A particle in a wavy disc with the harmonics 1, 5 and 6

A hard wall follows (ρ cos t, ρ sin t), with ρ = 1 + 0.3 cos t − 0.05 cos 5t − 0.02 cos 6t. Bound the lowest eigenvalue λ of the continuum −∇² inside.

Bounds, including those on the sums u and v, are rounded outwards (lower ones down, upper ones up). Percentages come from the printed bounds.

The area is 1.04645π, so Faber–Krahn gives λ ≥ 5.526. In polar coordinates, these two sums solve −∇²ψ = k²ψ exactly, for k = 2.34 and 2.4:

u = J₀(2.34r) + 0.76 J₁(2.34r) cos θ + 0.06 J₂(2.34r) cos 2θ + 0.7 J₄(2.34r) cos 4θ − 5.3 J₅(2.34r) cos 5θ + 4.8 J₆(2.34r) cos 6θ
v = J₀(2.4r) + 0.76 J₁(2.4r) cos θ + 0.07 J₂(2.4r) cos 2θ − 0.07 J₃(2.4r) cos 3θ + 0.79 J₄(2.4r) cos 4θ − 4.9 J₅(2.4r) cos 5θ + 4.6 J₆(2.4r) cos 6θ

Along the part of the wall that symmetry doesn't repeat, with each term rounded to four decimals and left out if that gives zero:

t | r | u on the wall | v on the wall
0° | 1.230 | −0.2160 + 0.2911 + 0.0289 + 0.0814 − 0.1913 + 0.0438 = 0.0379 | −0.2434 + 0.2711 + 0.0340 − 0.0210 + 0.0993 − 0.1970 + 0.0481 = −0.0089
15° | 1.277 | −0.2559 + 0.2522 + 0.0252 + 0.0456 − 0.0580 = 0.0091 | −0.2811 + 0.2310 + 0.0295 − 0.0159 + 0.0556 − 0.0596 = −0.0405
30° | 1.323 | −0.2909 + 0.1991 + 0.0146 − 0.0508 + 0.2253 − 0.0646 = 0.0327 | −0.3137 + 0.1785 + 0.0170 − 0.0617 + 0.2312 − 0.0708 = −0.0195
45° | 1.247 | −0.2314 + 0.1981 − 0.0850 + 0.1437 = 0.0254 | −0.2580 + 0.1834 + 0.0152 − 0.1037 + 0.1478 = −0.0153
60° | 1.105 | −0.0900 + 0.1804 − 0.0137 − 0.0289 − 0.0600 + 0.0244 = 0.0122 | −0.1209 + 0.1733 − 0.0163 + 0.0172 − 0.0354 − 0.0620 + 0.0269 = −0.0172
75° | 1.029 | −0.0020 + 0.1020 − 0.0225 + 0.0228 − 0.0845 = 0.0158 | −0.0336 + 0.0992 − 0.0268 + 0.0104 + 0.0280 − 0.0875 = −0.0103
90° | 1.020 | 0.0094 − 0.0257 + 0.0442 − 0.0157 = 0.0122 | −0.0222 − 0.0307 + 0.0543 − 0.0173 = −0.0159
105° | 0.971 | 0.0711 − 0.1072 − 0.0212 + 0.0186 + 0.0648 = 0.0261 | 0.0397 − 0.1051 − 0.0254 − 0.0092 + 0.0229 + 0.0672 = −0.0099
120° | 0.855 | 0.2235 − 0.2191 − 0.0106 − 0.0119 + 0.0187 + 0.0058 = 0.0064 | 0.1940 − 0.2177 − 0.0128 − 0.0096 − 0.0147 + 0.0194 + 0.0064 = −0.0350
135° | 0.753 | 0.3627 − 0.3120 − 0.0150 − 0.0145 = 0.0212 | 0.3365 − 0.3126 − 0.0049 − 0.0186 − 0.0151 = −0.0147
150° | 0.717 | 0.4110 − 0.3793 + 0.0083 − 0.0063 − 0.0141 − 0.0021 = 0.0175 | 0.3861 − 0.3810 + 0.0100 − 0.0078 − 0.0147 − 0.0023 = −0.0097
165° | 0.723 | 0.4025 − 0.4238 + 0.0145 + 0.0065 + 0.0044 = 0.0041 | 0.3774 − 0.4255 + 0.0176 + 0.0044 + 0.0080 + 0.0046 = −0.0135
180° | 0.730 | 0.3932 − 0.4395 + 0.0170 + 0.0134 + 0.0178 + 0.0023 = 0.0042 | 0.3679 − 0.4410 + 0.0206 + 0.0064 + 0.0166 + 0.0185 + 0.0026 = −0.0084

A fine grid with a bound on the second derivative proves u ≥ 0.0034 and v ≤ −0.0059 on the whole wall. As v(0) = 1, a nodal domain of v lies inside, so λ ≤ 2.4² = 5.76. If u were negative somewhere inside, that nodal domain would have the level 2.34², and so by Faber–Krahn an area of at least 1.056π. The area 1.04645π is too small. So u is positive, and by Barta λ ≥ 2.34² = 5.4756, which falls short of the first bound. Linear programs for the coefficients, which must leave a margin for the gaps in the grid, give:

highest order | lower | upper | gap/upper | time
0 | 3.3 | 11.3 | 71% | 0.3 s
1 | 4.94 | 6.36 | 22% | 0.5 s
2 | 4.99 | 6.17 | 19% | 0.4 s
4 | 5.10 | 6.06 | 16% | 0.6 s
7 | 5.53 | 5.69 | 2.8% | 0.8 s
11 | 5.586 | 5.642 | 0.99% | 1.2 s
17 | 5.606 | 5.622 | 0.28% | 1.3 s

The best lower bound, 5.606, beats Faber–Krahn by 1.4%.